Onsager's bound for Cf³⁺

In atomic units and in the continuum, 95 electrons around a fixed charge 98 have H = Σ (pᵢ²/2 − 98/rᵢ) + Σ 1/rᵢⱼ, with 4465 pairs. Bound the lowest energy E.

Final and intermediate bounds are rounded outwards (lower ones down, upper ones up), with their coefficients rounded in the safe direction. Gaps and percentages come from the printed numbers.

1. Bare shells. The repulsion is positive and can be dropped. The levels −4802/n², with 2n² places each, fill as 2, 8, 18, 32, 35, so E ≥ −4802·(2 + 8/4 + 18/9 + 32/16 + 35/25) ≥ −45140.

2. Screened shells. Let v = δ/(e^(δr) − 1). Lowering the centrifugal 1/r² to v² + δv makes −98v solvable (Eckart), with levels −(98/n − nδ/2)²/2 for all ℓ < n. Once n²δ ≥ 196 a level counts as 0, which is higher. Their filled sum is at least
S = −(98 − δ/2)² − 4(49 − δ)² − 9(98/3 − 3δ/2)² − 16(49/2 − 2δ)² = −38416 + 2940δ − 177δ²/2, if δ ≥ 7.84, which unbinds n = 5 and leaves 35 of the 95 at zero energy.
A cloud with potential Q(1/r − v) turns p²/2 − 98/r into Q/98 of the screened operator plus 1 − Q/98 of the bare one, and each is filled separately.

3. Onsager's inequality. The kernel (1 − e^(−μr))/r < 1/r is positive definite, and completing its square about a potential u(r)/r with u(0) = 0 gives Σ 1/rᵢⱼ ≥ Σ u(rᵢ)/rᵢ − ½∫(u′² + u″²/μ²)dr − 95μ/2. For u = Q(1 − rv) the integral term is Q²(δ + δ³/(5μ²))(15 − π²)/36, and (15 − π²)/36 < 1/7. The best μ/δ is near (4Q²/3325)^(1/3). Here and below, the rows show the best Q from a scan of integers, and a few others.
Q = 47, μ = 1.4δ: E ≥ (47/98)S − (51/98)·45140 − (2209/7 + 2209/(35·1.4²) + 95·1.4/2)δ ≥ −41920 + 995.7δ − 42.45δ², at least −36090 for δ = 12.
Q = 71, μ = 1.8δ: E ≥ (71/98)S − (27/98)·45140 − (5041/7 + 5041/(35·1.8²) + 95·1.8/2)δ ≥ −40270 + 1279δ − 64.12δ², at least −33900 for δ = 10.
Q = 95, μ = 2.2δ: E ≥ (95/98)S − (3/98)·45140 − (9025/7 + 9025/(35·2.2²) + 95·2.2/2)δ ≥ −38630 + 1402δ − 85.80δ², at least −32910 for δ = 8.2.
Q = 98, μ = 2.3δ: E ≥ S − (9604/7 + 9604/(35·2.3²) + 95·2.3/2)δ ≥ −38420 + 1406δ − 88.5δ², at least −32840 for δ = 7.9.

4. A trial state. For this bound, take the filling 1s² 2p⁶ 2s² 3d¹⁰ 3s² 3p⁶ 4f¹⁴ 4s² 4p⁶ 4d¹⁰ 5g¹⁸ 5s² 5p⁶ 5d⁹, which needn't be the atom's own. Average over determinants and drop exchange. By Newton's theorem each pair repels by at most ⟨1/r⟩ of its later member, so each subshell sees a point charge Z* and can be hydrogenic. Within a nodeless one there is a further factor 1 − C(4n, 2n)/16ⁿ, at most 5/8 for 1s, 0.73 for 2p, 0.78 for 3d, 0.81 for 4f and 0.83 for 5g. Some combination of hydrogenic 3d, 4d and 5d is orthogonal to the 3d and 4d already chosen, and serves as 5d with energy at most −Z*²/50; likewise for 2s, 3s, 3p, 4s, 4p, 4d, 5s and 5p.
1s²: Z* = 98 − 5/16 = 97.6875, energy −2·97.6875²/2 ≤ −9542
2p⁶: Z* = 98 − 2 − 2.5·0.73 = 94.175, energy −6·94.175²/8 ≤ −6651
2s²: Z* = 98 − 8 − 0.5 = 89.5, energy −2·89.5²/8 ≤ −2002
3d¹⁰: Z* = 98 − 10 − 4.5·0.78 = 84.49, energy −10·84.49²/18 ≤ −3965
3s²: Z* = 98 − 20 − 0.5 = 77.5, energy −2·77.5²/18 ≤ −667
3p⁶: Z* = 98 − 22 − 2.5 = 73.5, energy −6·73.5²/18 ≤ −1800
4f¹⁴: Z* = 98 − 28 − 6.5·0.81 = 64.735, energy −14·64.735²/32 ≤ −1833
4s²: Z* = 98 − 42 − 0.5 = 55.5, energy −2·55.5²/32 ≤ −192
4p⁶: Z* = 98 − 44 − 2.5 = 51.5, energy −6·51.5²/32 ≤ −497
4d¹⁰: Z* = 98 − 50 − 4.5 = 43.5, energy −10·43.5²/32 ≤ −591
5g¹⁸: Z* = 98 − 60 − 8.5·0.83 = 30.945, energy −18·30.945²/50 ≤ −344
5s²: Z* = 98 − 78 − 0.5 = 19.5, energy −2·19.5²/50 ≤ −15
5p⁶: Z* = 98 − 80 − 2.5 = 15.5, energy −6·15.5²/50 ≤ −28
5d⁹: Z* = 98 − 86 − 4 = 8, energy −9·8²/50 ≤ −11
The sum is −28138, and rounding up, E ≤ −28130.

Result: −32840 ≤ E ≤ −28130. Relative to the trial state's total binding, 28130, the gaps are 60.5% (no repulsion) and 16.7% (Onsager). Screening with Q = 98 closes 72.3% of the first gap.

Uncertified slack: at Q = 98 and δ = 7.9 the true one-particle levels are 1s² −4423, 2s² −845, 2p⁶ −839, 3s² −217, 3p⁶ −212, 3d¹⁰ −202, 4s² −38, 4p⁶ −34, 4d¹⁰ −25, 4f¹⁴ −12, with 35 left near zero. They sum to about −19994, against S ≈ −20713, so step 2 loses 719. A numerical mean field with exchange gives −29816, which is 1686 below the trial bound. That leaves 2305 of the gap 4710 to Onsager's step and that estimate's own error.

Rescaling step 1 shows that a state with kinetic energy T has a nuclear attraction of at most 2√(45140T). In the state of energy E, T = −E ≥ 28130 by the virial theorem, and the repulsion is the attraction less 2T. That falls with T here, so ⟨Σ 1/rᵢⱼ⟩ ≤ 2√(45140·28130) − 2·28130 ≤ 15100.

Second case. Onsager's bound for Og²³⁺. 95 electrons around a fixed charge 118 have H = Σ (pᵢ²/2 − 118/rᵢ) + Σ 1/rᵢⱼ, with 4465 pairs.

1. Bare shells. The levels −6962/n², with 2n² places each, fill as 2, 8, 18, 32, 35, so E ≥ −6962·(2 + 8/4 + 18/9 + 32/16 + 35/25) ≥ −65450.

2. Screened shells. Their filled sum is at least
S = −(118 − δ/2)² − 4(59 − δ)² − 9(118/3 − 3δ/2)² − 16(59/2 − 2δ)² − (35/2)(23.6 − 5δ/2)² = −65442.8 + 5605δ − 1583δ²/8.

3. Onsager's inequality. The kernel (1 − e^(−μr))/r < 1/r is positive definite, and completing its square about a potential u(r)/r with u(0) = 0 gives Σ 1/rᵢⱼ ≥ Σ u(rᵢ)/rᵢ − ½∫(u′² + u″²/μ²)dr − 95μ/2. The best μ/δ is near (4Q²/3325)^(1/3).
Q = 47, μ = 1.4δ: E ≥ (47/118)S − (71/118)·65450 − (2209/7 + 2209/(35·1.4²) + 95·1.4/2)δ ≥ −65450 + 1818δ − 78.82δ², at least −54990 for δ = 12.
Q = 71, μ = 1.8δ: E ≥ (71/118)S − (47/118)·65450 − (5041/7 + 5041/(35·1.8²) + 95·1.8/2)δ ≥ −65450 + 2522δ − 119.1δ², at least −52120 for δ = 11.
Q = 95, μ = 2.2δ: E ≥ (95/118)S − (23/118)·65450 − (9025/7 + 9025/(35·2.2²) + 95·2.2/2)δ ≥ −65450 + 3065δ − 159.4δ², at least −50720 for δ = 9.6.
Q = 109, μ = 2.4δ: E ≥ (109/118)S − (9/118)·65450 − (11881/7 + 11881/(35·2.4²) + 95·2.4/2)δ ≥ −65450 + 3307δ − 182.8δ², at least −50500 for δ = 9.

4. A trial state.
1s²: Z* = 118 − 5/16 = 117.6875, energy −2·117.6875²/2 ≤ −13850
2p⁶: Z* = 118 − 2 − 2.5·0.73 = 114.175, energy −6·114.175²/8 ≤ −9776
2s²: Z* = 118 − 8 − 0.5 = 109.5, energy −2·109.5²/8 ≤ −2997
3d¹⁰: Z* = 118 − 10 − 4.5·0.78 = 104.49, energy −10·104.49²/18 ≤ −6065
3s²: Z* = 118 − 20 − 0.5 = 97.5, energy −2·97.5²/18 ≤ −1056
3p⁶: Z* = 118 − 22 − 2.5 = 93.5, energy −6·93.5²/18 ≤ −2914
4f¹⁴: Z* = 118 − 28 − 6.5·0.81 = 84.735, energy −14·84.735²/32 ≤ −3141
4s²: Z* = 118 − 42 − 0.5 = 75.5, energy −2·75.5²/32 ≤ −356
4p⁶: Z* = 118 − 44 − 2.5 = 71.5, energy −6·71.5²/32 ≤ −958
4d¹⁰: Z* = 118 − 50 − 4.5 = 63.5, energy −10·63.5²/32 ≤ −1260
5g¹⁸: Z* = 118 − 60 − 8.5·0.83 = 50.945, energy −18·50.945²/50 ≤ −934
5s²: Z* = 118 − 78 − 0.5 = 39.5, energy −2·39.5²/50 ≤ −62
5p⁶: Z* = 118 − 80 − 2.5 = 35.5, energy −6·35.5²/50 ≤ −151
5d⁹: Z* = 118 − 86 − 4 = 28, energy −9·28²/50 ≤ −141
The sum is −43661, and rounding up, E ≤ −43660.

Result: −50500 ≤ E ≤ −43660. Relative to the trial state's total binding, 43660, the gaps are 49.9% (no repulsion) and 15.7% (Onsager). Screening with Q = 109 closes 68.6% of the first gap.

Uncertified slack: at Q = 109 and δ = 9 the true one-particle levels are 1s² −6481, 2s² −1287, 2p⁶ −1281, 3s² −367, 3p⁶ −361, 3d¹⁰ −349, 4s² −93, 4p⁶ −88, 4d¹⁰ −78, 4f¹⁴ −61, 5s² −16, 5p⁶ −13, 5d¹⁰ −8.0, 6s² −5.2, 6p⁶ −4.5, 6d⁹ −3.3. They sum to about −32217, against (109/118)S − (9/118)·65450 ≈ −33651, so step 2 loses 1434. A numerical mean field with exchange gives −46149, which is 2489 below the trial bound. That leaves 2917 of the gap 6840 to Onsager's step and that estimate's own error.